Quantum bond vibrations in the anion of fulvene, C₆H₆⁻

In a Su–Schrieffer–Heeger model without Coulomb terms, 7 π electrons in all, each of spin ½, move on 6 carbon atoms, bonded along 1–2–3–4–5–6–2. The one-electron matrix h has −t on each of the 6 bonds, and each t is the coordinate of its own untruncated oscillator, with the potential (t − 1)²/κ and the quantum ω. In units of an unstrained bond's hopping, κ = 0.6 and ω = 0.1. Enclose the ground energy E, counted from the free oscillators' zero-point energy.

Bounds are rounded outwards (lower ones down, upper ones up), and both terms of a bond's energy are rounded so as to lower it. The tables' gaps come from the printed numbers.

At t = 1, det(x + h) = (x − 1)(x² + x − 1)(x³ − 4x − 1). The occupied Hückel levels are −2.115, −1.000, −0.618, 0.254, the last singly, which give −7.212. A Lewis structure that doubles 1–2, 3–4, at t = 1.6, gives E ≤ −2·2.6 = −5.2.

At any geometry the electrons' energy is at least −tr|X| + μ, with X = h − μ, and tr|X| ≤ tr(A + XA⁻¹X)/2 for every matrix A > 0. That is quadratic in the t's, so H lies above a set of softened harmonic oscillators. For μ = 0 and a diagonal A, each atom adds −A/2. A bond gains −ct², with c the mean of 1/A on its two atoms, and its ground energy is −c/(1 − κc) + (ω/2)(√(1 − κc) − 1).
A = 2, as in McClelland's bound, gives E ≥ −6·1 − 6(0.7143 + 0.0082) = −10.335. Better, take A = 1.5 on the one atom with one bond, 2 on the four atoms with two bonds and 2.5 on the one atom with three bonds:
one bond of type 1–3: c = 8/15, 1 − κc = 17/25, energy −0.7844 − 0.0088
three bonds of type 2–2: c = 1/2, 1 − κc = 7/10, energy −0.7143 − 0.0082
two bonds of type 2–3: c = 9/20, 1 − κc = 73/100, energy −0.6165 − 0.0073
So E ≥ −(1·1.5 + 4·2 + 1·2.5)/2 − 1·0.7932 − 3·0.7225 − 2·0.6238 = −10.2083.

From above, relaxing the bonds to t = 1 + κp, with p the bond order, moves the levels to −2.86, −1.37, −0.90, 0.39, at an elastic cost of 1.323. From the unrounded levels, that determinant gives E ≤ −8.531, and mixing in states with one phonon and one electron–hole pair gives E ≤ −8.549 (10 ms). The tables give upper minus lower bound relative to the upper bound's gain over Hückel, here 1.337. The choice A = |X|, with μ at the Fermi level, makes the inequality exact at one geometry, but here μ lies on the half-filled level, so |X| is singular. The first two rows are worked above, and the last bound is a separate certificate with a full matrix A.
A | E ≥ | gap
a number | −10.335 | 134%
by number of bonds | −10.2083 | 124%
optimized (40 ms) | −8.791 | 18%

The optimized A leaves frequencies of 0.16, 0.60, 0.68, 0.80, 0.81, 0.86 times ω. Against the determinant it loses 0.260, 60% of that in the potential's minimum and 40% in zero-point energy, while the phonon admixture gains 0.018. Uncertified:
bonds | relaxed t | mean t in the lower bound
1–2 | 1.38 | 1.38
2–3, 2–6 | 1.30 | 1.30
3–4, 5–6 | 1.42 | 1.41
4–5 | 1.35 | 1.35

one change | range of relaxed t | E ≥, optimized A | E ≤ | gap
ω = 0.03 | as above | −8.716 | −8.537 | 14%
ω = 0.3 | as above | −8.982 | −8.580 | 29%
ω = 0.5 | as above | −9.147 | −8.607 | 39%
ω = 1 | as above | −9.506 | −8.661 | 58%
κ = 0.1 | 1.05 to 1.07 | −7.507 | −7.435 | 32%
κ = 0.2 | 1.10 to 1.14 | −7.769 | −7.658 | 25%
κ = 0.3 | 1.15 to 1.21 | −8.025 | −7.881 | 22%
κ = 1.2 | 1.58 to 1.85 | −10.333 | −9.885 | 17%
κ = 1.5 | 1.72 to 2.07 | −11.111 | −10.553 | 17%